A spin glass with unequal bonds on the kagome lattice, repeating every 12 sites

The infinite kagome lattice consists of the integer points (x, y) with x and y not both even, with metric R² = x² + xy + y². Spins σ = ±1 have H = −Σ J σσ′, with bonds on the pairs at R² = 1. The couplings have periods (4,0) and (0,4). A cell's sites are a (1,0), b (3,0), c (0,1), d (1,1), e (2,1), f (3,1), g (1,2), h (3,2), i (0,3), j (1,3), k (2,3), l (3,3). Two letters name a bond, which may cross into the next cell. Unless listed, J = 1.

Sample 1: J = −1 on ad, cd, dg, ij, kl; J = −2 on eg; J = 2 on bi, gj; J = 3 on aj, ak, be, bf, hk.
Sample 2: J = −1 on ef; J = −2 on aj, bl, fh; J = 2 on ac, il; J = 3 on ad, ak, be, cf, dg, eg, hk.
Sample 3: J = −1 on cf, fh; J = −2 on ak, gi; J = 2 on ad, aj, be, dg, hl, kl; J = −3 on hk, il; J = 3 on ch, gj.
Sample 4: J = −1 on ak, bl, hk, hl, jk; J = −2 on bf; J = 2 on ac, cf, ch, de, gj, ij, kl; J = 3 on ef, eg.

Bound each sample's ground-state energy per cell, E₀, over all configurations of the infinite lattice.

Per cell, E = −S + 2W, where S is the sum of the strengths |J|, and W is that sum over the broken (positive) terms. A loop with a negative product of J is frustrated: it must break a bond. If such loops are weighted so that those through each term add to at most its strength, their total weight is at most W. Those tried here repeat no letter, and loops must close in the infinite lattice.

Sample 1 has S = 37. Its shortest candidates have 3 terms (gij, hkl), and the best weights give W ≥ 2. Breaking gi, hl in every cell would pay for these, but gives acfbij no break. Allowing up to 6, 7 terms (4, 16 candidates) gives 3, 4.
The certificate puts weight 1 on acfbij, efhkjg, adeblhk, cdgilkh. So E₀ ≥ −37 + 2·4 = −29.
Setting σ = −1 only on b, d, e, f, i, l breaks cf, fh, gi, hl, so W = 4 and E₀ = −29. The shortest loops proved 50% of W. A ground state can break terms with spare strength only at zero density, and here these are aj, ak, be, bf, bi, eg, gj.

Sample 2 has S = 43. Its shortest candidates have 3 terms (ajk, bef, bil, cfh), and the best weights give W ≥ 4. Breaking bf, bi, ch, jk in every cell would pay for these, but gives adeblk no break. Allowing up to 6, 7 terms (6, 16 candidates) gives 5, 6.
The certificate puts weight 1 on ajk, bef, bil, cfh, adeblk, cdgilhf. So E₀ ≥ −43 + 2·6 = −31.
Setting σ = +1 only on h, k, and reversing all spins with each step of (0,4), breaks bi, ch, ef, hl, jk, kl, so W = 6 and E₀ = −31. The shortest loops proved 67% of W. Strength is spare on ac, ad, aj, ak, be, cf, dg, eg, gj, hk, ij.

Sample 3 has S = 40. Its shortest candidates have 3 terms (ajk, bil, gij, hkl), and the best weights give W ≥ 5. Breaking bi, hl, ij, jk in every cell would pay for these, but gives adeblk no break. Allowing up to 6, 7 terms (6, 18 candidates) gives 5, 6.
The certificate puts weight 2 on hkl; 1 on ajk, bil, gij, ajgefhk. So E₀ ≥ −40 + 2·6 = −28.
Setting σ = +1 only on h, i, k, l, and reversing all spins with each step of (4,0), breaks bl, hk, ij, jk, so W = 6 and E₀ = −28. The shortest loops proved 83% of W. Strength is spare on ac, ad, be, bf, cd, cf, ch, de, dg, gi, gj, il.

Sample 4 has S = 36. Its shortest candidates have 3 terms (bef, bil), and the best weights give W ≥ 2. Breaking be, bi in every cell would pay for these, but gives cdgilh no break. Allowing up to 6 terms (4 candidates) gives 3.
The certificate puts weight 1 on bef, acfbij, cdgilh. So E₀ ≥ −36 + 2·3 = −30.
Setting σ = +1 only on k, l breaks bf, il, so W = 3 and E₀ = −30. The shortest loops proved 67% of W. Strength is spare on ac, ad, ak, bl, cf, ch, de, ef, eg, fh, gj, hk, ij, jk, kl.

All this took 0.2 s.